Bound states of a waveguide junction with three leads

· · · · · A → ·
· · B C · D · ·
· · · E F G H I
J K L M · · · ↓
· N O · · · · ·
← P · · · · · ·

The lettered columns are 3, 1, 3, 3, 3, 1, 1 and 1 wide, and the rows, from the top, 2, 2, 1, 3, 2 and 3 high. Each arrow continues its row or column to infinity. With hard walls, bound the eigenvalues λₙ of −∇² below the continuum.

Bounds are rounded outwards (lower ones down, upper ones up). Gaps and binding energies come from the printed numbers.

The leads are 1, 2 and 3 wide, so the continuum's edge is π²/9 = 1.096623. Hersch's method gives each shared border its own number p, and adds p∫ψ² over that border to the energy on one side and −p∫ψ² on the other, which changes nothing in total. Each piece then separates into intervals with these Robin coefficients at their ends (∞ at walls), and λ₁ is at least the lowest piece's level. The table gives each interval's two coefficients and its ground state, with rounded constants and coordinates measured within the piece, and adds up the exact levels, each rounded down.

piece | x ends: ground state | y ends: ground state | level ≥
A | (∞, 1.34): sin(2.13x) | (−1.9, ∞): sinh(1.90(2−y)) | 4.545 − 3.603 = 0.942
B | (∞, −1.3): sinh(1.30x) | (∞, ∞): sin(πy/2) | −1.688 + 2.467 = 0.779
C | (1.3, ∞): sin(0.854(3−x)) | (−0.5, ∞): (2−y) | 0.728
D | (∞, ∞): sin(πx) | (−3, 1.9): cosh(3.00(2−y) + 0.75) | 9.869 − 9.001 = 0.868
E | (∞, 3): sin(0.945x) | (−0.5, 0.5): exp(−0.5y) | 0.893 − 0.250 = 0.643
F | (−3, 2.3): cosh(3.00(3−x) + 1.0) | (∞, ∞): sin(πy) | −9.001 + 9.869 = 0.868
G | (−2.3, 3): sinh(2.29(1−x) + 1.0) | (∞, 3): sin(2.46y) | −5.262 + 6.030 = 0.768
H | (−3, 2.3): cosh(3.00(1−x) + 1.0) | (∞, ∞): sin(πy) | −9.012 + 9.869 = 0.857
I | (−2.3, ∞): sinh(2.25(1−x)) | (3.03, ∞): sin(2.46(1−y)) | −5.060 + 6.050 = 0.990
J | (∞, −0.7): sinh(0.676x) | (∞, ∞): sin(πy/3) | −0.458 + 1.096 = 0.638
K | (0.7, −0.3): sin(0.409x + 0.53) | (0.6, ∞): sin(0.749(3−y)) | 0.167 + 0.560 = 0.727
L | (0.3, 0.2): cos(0.382x − 0.67) | (0.4, ∞): sin(0.697(3−y)) | 0.146 + 0.486 = 0.632
M | (−0.2, ∞): sin(0.351(3−x)) | (∞, 0.5): sin(0.725y) | 0.123 + 0.525 = 0.648
N | (∞, −0.6): sin(1.05x) | (1.7, −0.6): sinh(0.528y + 0.32) | 1.108 − 0.280 = 0.828
O | (0.6, ∞): sin(0.749(3−x)) | (∞, −0.4): sin(0.380y) | 0.560 + 0.144 = 0.704
P | (0.66, ∞): sin(1.90(1−x)) | (∞, −1.7): sinh(1.70y) | 3.626 − 2.890 = 0.736

The lead at P, with p = −0.66, has π²/9 − 0.66² ≥ 0.661, the lead at A, with p = −1.34, has π²/4 − 1.34² ≥ 0.671 and the lead at I, with p = −3.03, has π² − 3.03² ≥ 0.688. So λ₁ ≥ 0.632.

Cutting off a lead 1.5 widths down with a Robin wall of coefficient κ leaves a tail that costs at least its threshold minus κ². So λₙ is at least the smaller of that and the cut region's n-th level, which finite elements bound by Lehmann–Goerisch. The same functions, with tails that decay at the rate κ, give upper bounds. Binding is the edge minus the upper bound.

n | widest lead's κ | lower | upper | binding/edge | gap/binding
1 | 0.5868 | 0.752134 | 0.752144 | 31.4% | 0.0029%

Neumann cuts at the arrows' tails (Robin ones in narrower leads) leave level 2 at or above 1.101, so exactly one level lies below the edge. The maps give the trial probabilities in percent (uncertified).

n = 1, with under 1% in the leads:
 ·  ·  ·  ·  · <1  ·  ·
 ·  · <1 <1  · <1  ·  ·
 ·  ·  ·  1 <1 <1 <1 <1
 4 11 57 10  ·  ·  ·  ·
 ·  2 15  ·  ·  ·  ·  ·
 · <1  ·  ·  ·  ·  ·  ·